Levels of a sum of two powers, bounded by its classical partition function

In the continuum in three dimensions, H = −∇² + V(r) (ħ = 1, mass ½), with V(r) = r^(5/2) + 0.2r. Bound the lowest level E for ℓ = 0, 1, 2, 4, 5, 7 and 9, from integrals of the Boltzmann factor e^(−tV). Errors, in brackets, are relative to the kinetic energy.

Bounds are rounded outwards (lower ones down, upper ones up). Errors come from the printed numbers, unless stated otherwise.

Dividing out r^ℓ makes each of these levels a ground state in D = 3 + 2ℓ dimensions. There the classical partition function is Z = cJ/t^(D/2), with J = ∫r^(D−1) e^(−tV) dr and c = 2^(1−D)/Γ(D/2). Golden–Thompson gives e^(−tE) ≤ Z for every t (Symanzik's bound). One can instead bound the kinetic energy by the density's entropy (log-Sobolev), and then use Gibbs' variational principle. That raises the bound to E ≥ (D ln(e/2) − ln Z)/t, which is exact for an oscillator. For comparison, Hardy's inequality gives E ≥ min[V + 0.25(D − 2)²/r²]. From above, ψ = e^(−tV/2) has the energy ⟨V⟩ + 0.25t²⟨V′²⟩, where V′ = 0.2 + 2.5r^(3/2). Integrals are enclosed in interval arithmetic, and errors are measured from the middle of a validated node count's interval.

For ℓ = 0, D = 3, c = 1/(2√π) and 3.44758 < E < 3.44759, with a kinetic energy near 1.85.
- Hardy's inequality gives the minimum of V + 0.25/r², at r ≈ 0.68, so E ≥ 1.05 (130%).
- Symanzik, at t = 1.1: J ≈ 0.2674 and ln Z ≈ −2.727, so E ≥ 2.47 (53%).
- Log-Sobolev, at t = 0.81: J ≈ 0.399268, so tE is at least about 0.92056 + 1.86755, and E ≥ 3.4421 (0.30%). Numerically, Gibbs' step causes 74% of the unrounded error.
- The trial state, at t = 0.81: ⟨V⟩ ≈ 1.6053 and ⟨V′²⟩ ≈ 11.3365, so E ≤ 3.465 (0.94%).

The log-Sobolev bound in the other sectors:
ℓ | c | t | J | ln Z | lower
1 | 1/(12√π) | 0.78 | 0.531835 | −3.06754 | 5.8997 (0.23%)
2 | 1/(120√π) | 0.76 | 1.13358 | −4.27395 | 8.4498 (0.19%)
4 | 1/(30240√π) | 0.73 | 12.119 | −6.6636 | 13.752 (0.14%)
5 | 1/(665280√π) | 0.72 | 52.816 | −7.8782 | 16.482 (0.12%)
7 | 1/(518918400√π) | 0.7 | 1598.5 | −10.2311 | 22.067 (0.10%)
9 | 1/(670442572800√π) | 0.69 | 71266 | −12.7332 | 27.792 (0.085%)

The other two lower bounds, the trial state's upper bound, and the true level with its uncertified kinetic energy:
ℓ | Hardy | Symanzik | trial state | E between | ⟨T⟩
1 | 3.34 (80%) | 4.23 (53%) | 5.930 (0.72%) | 5.90712 and 5.90713 | 3.19
2 | 5.78 (58%) | 6.05 (52%) | 8.485 (0.58%) | 8.45843 and 8.45844 | 4.59
4 | 10.94 (38%) | 9.83 (52%) | 13.793 (0.41%) | 13.7621 and 13.7622 | 7.51
5 | 13.61 (32%) | 11.78 (52%) | 16.525 (0.36%) | 16.4929 and 16.4930 | 9.02
7 | 19.1 (25%) | 15.7 (53%) | 22.114 (0.29%) | 22.0794 and 22.0795 | 12.1
9 | 24.7 (20%) | 19.8 (52%) | 27.842 (0.24%) | 27.8050 and 27.8051 | 15.3

Hardy beats Symanzik for ℓ = 4, 5, 7 and 9, but never beats log-Sobolev here.